Is there a gap in a chain of 3 species with biased exchange?

Each site of an infinite chain has the states |0⟩, |1⟩, |2⟩, and H = Σhᵢ, where hᵢ acts on 2 consecutive sites as P₁ + P₂ + P₃ + (1/2)P₄, with orthogonal projectors on
P₁: |01⟩ − 2|10⟩
P₂: |02⟩ − 4|20⟩
P₃: |12⟩ − 2|21⟩
P₄: the span of |11⟩, |22⟩
Bound Δ, the infimum of the positive spectrum over all finite defects and domain walls between zero-energy states.

All bounds are rounded outwards (lower ones down, upper ones up). The percentage width comes from the printed bounds, as does the percentage after “at least”, which is rounded down.

The moves conserve the counts N(1) and N(2). Up to period 3, the repeating pattern on which no term acts is 0.

Upper bounds. H maps a finite defect in such patterns only to other shapes and positions of it, and any positive level among these is at least Δ (z is the Bloch phase per step, tried at ±1). A search of hundreds of defects for low levels gave these examples:
- …000 2 000… only hops, in steps of 1. On it 17H = 17 − 4z − 4z⁻¹. At z = 1 this is 9/17.
- …000 1 000… only hops, in steps of 1. On it 5H = 5 − 2z − 2z⁻¹. At z = 1 this is 1/5.

On 3 sites, h₁+h₂ splits the strings on which it acts into connected classes:
001 010 100: [[1,−2,0], [−2,5,−2], [0,−2,4]]/5, eigenvalues 0, 3/5, 7/5
002 020 200: [[1,−4,0], [−4,17,−4], [0,−4,16]]/17, eigenvalues 0, 13/17, 21/17
011 101 110 (and 2 more with this spectrum): [[7,−4,0], [−4,10,−4], [0,−4,13]]/10, characteristic polynomial (x − 1)(100x² − 200x + 59), eigenvalues (10 − √41)/10, 1, (10 + √41)/10
012 021 102 120 201 210: [[34,−34,−34,0,0,0], [−34,73,0,0,−20,0], [−34,0,73,−20,0,0], [0,0,−20,97,0,−34], [0,−20,0,0,97,−34], [0,0,0,−34,−34,136]]/85, characteristic polynomial x(x − 2)(425x² − 850x + 393)², eigenvalues 0, (85 − 4√34)/85 (×2), (85 + 4√34)/85 (×2), 2
022 202 220: [[19,−8,0], [−8,34,−8], [0,−8,49]]/34, characteristic polynomial (x − 1)(1156x² − 2312x + 803), eigenvalues (34 − √353)/34, 1, (34 + √353)/34
111 (and 1 more with this spectrum): 1

A short certificate, checked exactly, is M = {h₁,h₂} + ΣᵢΣ_P aᵢ(P) g(P) Pᵢ ≥ 0, where h = Σg(P) P:
projector | g | a₁, a₂ | g − Σa
P₁ | 1 | 0.6, 0.28 | 0.12
P₂ | 1 | 0.5, 0.38 | 0.12
P₃ | 1 | 0.44, 0.44 | 0.12
P₄ | 1/2 | 0.19, 0.19 | 0.12
The anticommutators have total weight 1 at distance 1, as in H², and farther terms commute and have products ≥ 0. So the translates of M add up to at most H² − 0.12H, and Δ ≥ 0.12.

Lower bounds. Let εₘ be the least nonzero level of m consecutive terms with open ends. Terms more than 1 apart commute, so their products are ≥ 0, and ‖h‖ ≤ 1. Squaring the block and adding its translates, as Knabe did, then gives Δ ≥ (mεₘ − 1)/(m − 1). Gosset and Mozgunov's weights j(m + 1 − j) on the terms give (28/27)(ε₆ − 3/28) at m = 6. More flexibly, a semidefinite program makes Σᵢⱼhᵢhⱼ/(m − |i − j|) − γΣhᵢ/m + Y⊗1 − 1⊗Y ≥ 0 on the block, where Y acts on the excited states of m − 1 terms, within each class of strings that they connect. Over all translates Y cancels and only distant products are missing, so H² ≥ γH and Δ ≥ γ.
m | largest matrix | εₘ ≥ | in the class of | Knabe | Gosset–Mozgunov | unknowns in Y | γ | seconds
2 | 6 | 0.3596 | 011 | none | none | 5 | 0.173 | 0.04
3 | 12 | 0.2806 | 0112 | none | none | 47 | 0.199999 | 0.08
4 | 30 | 0.2480 | 00112 | none | 2/35 | – | not run | 0.02
5 | 90 | 0.2317 | 000112 | 0.0396 | 0.0971 | – | not run | 0.05
6 | 210 | 0.2224 | 0000112 | 0.0668 | 0.119 | – | not run | 0.1

What mattered at m = 3. Each version of that inequality is limited by a worst block state (uncertified), whose products at distance 0, 1, … add up to about the best γ, in units of its energy. With Y = 0 it has 17, 42, 41% of its energy on successive terms, whereas Y forces equal shares.
version | % of its energy in the leading parts of h | products by distance | γ
Y = 0 | P₄: 54, P₁: 46 | 0.728, −0.621, 0.0001 | 0.106
no products beyond distance 1 | P₁: 100 | 1.000, −0.800 | 0.199999
full | P₁: 100 | 1.000, −0.800, ≈0 | 0.199999

So 0.199999 ≤ Δ ≤ 1/5, a width of under 0.001% of the upper bound. The level ε₆ exceeds Δ by at least 11%.